Lower bounds from smaller clusters, for a trion on a neutral donor with hole mass 1 and electron masses 5, 2 and 2 in a plane

Five point charges move in a continuous plane, with H = Σ pᵢ²/2mᵢ + Σᵢ<ⱼ qᵢqⱼ/rᵢⱼ and ħ = 1. Particles 1 to 5 have charges +1, −1, −1, −1, +1 and masses ∞, 5, 2, 2, 1. E is the bottom of the spectrum, with identical particles symmetric in space. Labels such as 12 name groups of particles. Bound E by splitting H.

Bounds are rounded outwards (lower ones down, upper ones up). Gaps, and percentages of them, come from the printed numbers.

If H is split into pieces, E is at least the sum of their ground energies. An attraction −g/r with kinetic energy νk²/2, where the momentum k is conjugate to the separation, has the ground energy −2g²/ν. An isolated pair has ν = 1/mᵢ + 1/mⱼ:
attracting pairs | g | ν | energy alone
12 | 1 | 0.2 | −10
13, 14 | 1 | 0.5 | −4
25 | 1 | 1.2 | −5/3
35, 45 | 1 | 1.5 | −4/3

Drop the repulsions (15, 23, 24, 34) and divide each particle's kinetic energy equally among its attractions. Rounded down, the pairs get ν₁₂ = 0.1; ν₁₃ = ν₁₄ = 0.25; ν₂₅ = 13/30; ν₃₅ = ν₄₅ = 7/12, so E ≥ −2[1/0.1 + 2 × 1/0.25 + 1/(13/30) + 2 × 1/(7/12)] ≥ −47.473. Better, particle 2 gives all to 12; 3 gives 0.8 to 13 and 0.2 to 35; 4 gives 0.8 to 14 and 0.2 to 45; 5 gives 0.4 to 25, 0.3 to 35 and 0.3 to 45. Then ν₁₂ = 0.2; ν₁₃ = ν₁₄ = ν₂₅ = ν₃₅ = ν₄₅ = 0.4, and E ≥ −2[1/0.2 + 5 × 1/0.4] = −35.000.

Any combination Σcₙpₙ with cⱼ − cᵢ = 1 (and c₁ = 0) is conjugate to the separation of i and j. A semidefinite program picks
k₁₂ = p₂ + 0.027p₃ + 0.027p₄ + 0.188p₅, ν₁₂ = 0.1939
k₁₃ = 0.006p₂ + p₃ + 0.028p₄ + 0.171p₅, ν₁₃ = 0.412
k₁₄ = 0.006p₂ + 0.028p₃ + p₄ + 0.171p₅, ν₁₄ = 0.412
k₂₅ = −0.1p₂ + 0.092p₃ + 0.092p₄ + 0.9p₅, ν₂₅ = 0.553
k₃₅ = 0.015p₂ − 0.357p₃ + 0.062p₄ + 0.643p₅, ν₃₅ = 0.628
k₄₅ = 0.015p₂ + 0.062p₃ − 0.357p₄ + 0.643p₅, ν₄₅ = 0.628
To three decimals, Σνk² is 0.2p₂² + 0.5p₃² + 0.5p₄² + 0.998p₅² − 0.001p₂·p₅, and twice the kinetic energy is 0.2p₂² + 0.5p₃² + 0.5p₄² + p₅². Unrounded, the latter minus the former is positive semidefinite. So E ≥ −2[1/0.1939 + 2 × 1/0.412 + 1/0.553 + 2 × 1/0.628] ≥ −30.010.

A triple can also keep part of a repulsion. Each takes a positive part of the kinetic form, which fixes its three ν (rounded here, with their shares of the isolated values; the rest of each is spent in triples that lack that pair). Its energy is at least inf (hφ)/φ for its Hamiltonian h and any φ > 0 (Barta). Here log φ is a polynomial of 255 terms in compactified distances, and Bernstein expansions verify the infimum. With optimized shares:
123 (and likewise 124): potential −0.38/r₁₂ − 0.9/r₁₃ + 0.81/r₂₃, with ν₁₂ = 0.07398 (37%), ν₁₃ = 0.40240 (80%), ν₂₃ = 0.43661 (62%). Its pair 13 alone would have −4.026, and the triple is above −4.0644.
125: potential −0.24/r₁₂ − 0.73/r₂₅ + 0.67/r₁₅, with ν₁₂ = 0.05115 (26%), ν₂₅ = 0.44978 (37%), ν₁₅ = 0.21277 (21%). Its pair 25 alone would have −2.370, and the triple is above −2.4397.
135 (and likewise 145): potential −0.1/r₁₃ − 0.16/r₃₅ + 0.165/r₁₅, with ν₁₃ = 0.06502 (13%), ν₃₅ = 0.14336 (9.6%), ν₁₅ = 0.02057 (2.1%). Its pair 35 alone would have −0.3571, and the triple is above −0.3624.
235 (and likewise 245): potential −0.135/r₂₅ − 0.16/r₃₅ + 0.19/r₂₃, with ν₂₅ = 0.1217 (10%), ν₃₅ = 0.1607 (11%), ν₂₃ = 0.0053 (0.76%). Its pair 35 alone would have −0.3186, and the triple is above −0.3459.
345: potential −0.68/r₃₅ − 0.68/r₄₅ + 1/r₃₄, with ν₃₅ = 0.6332 (42%), ν₄₅ = 0.6332 (42%), ν₃₄ = 0.0161 (1.6%). Its pair 35 alone would have −1.461, and the triple is above −1.4696.
No attraction goes to 134. So E ≥ −2 × 4.0644 − 2.4397 − 2 × 0.3624 − 2 × 0.3459 − 1.4696 ≥ −13.455.

From above, 300 correlated Gaussians give E ≤ −11.551, in ball arithmetic. Relative to that energy:
pieces | E ≥ | gap | seconds
pairs, equal shares | −47.473 | 311% | –
pairs, tuned shares | −35.000 | 203% | –
pairs, mixed momenta | −30.010 | 160% | 0.03
triples | −13.455 | 16% | 150
Thus −13.455 ≤ E ≤ −11.551, from the row for triples. Triples close 90% of the gap that pairs leave.

The rest is uncertified. The triples' own trial energies add up to −13.283, so up to about 9.0% of their gap comes from bounding them, and the rest from the splitting. With the repulsions dropped, the best triples would give about −28.9. In the Gaussian state the repulsion is 1.17 (15), 2.34 (23, 24) and 0.872 (34), or 24% of the pairs' gap of 18.459. Each triple's mean in that state exceeds its bound. The last column is the loss, relative to |E|, of the best splitting without that triple and its copies.
triple | mean | excess, over all copies | loss without it
123 (×2) | −3.8469 | 0.4350 | 36%
125 | −2.1600 | 0.2797 | 13%
135 (×2) | −0.1555 | 0.4138 | 3.7%
235 (×2) | −0.1230 | 0.4458 | 5.0%
345 | −1.1403 | 0.3293 | 12%

The relaxations' optimal ⟨1/r⟩, beside the Gaussian state's:
pairs | coupling | pairs' optimum | triples' optimum | Gaussians
12 | −1 | 20.6 | 13 | 19.8
13, 14 | −1 | 9.71 | 4.7 | 1.27
15 | +1 | dropped | 1.4 | 1.17
23, 24 | +1 | dropped | 1.4 | 1.17
25 | −1 | 7.23 | 3.5 | 1.20
34 | +1 | dropped | 1.1 | 0.872
35, 45 | −1 | 6.37 | 2.9 | 1.97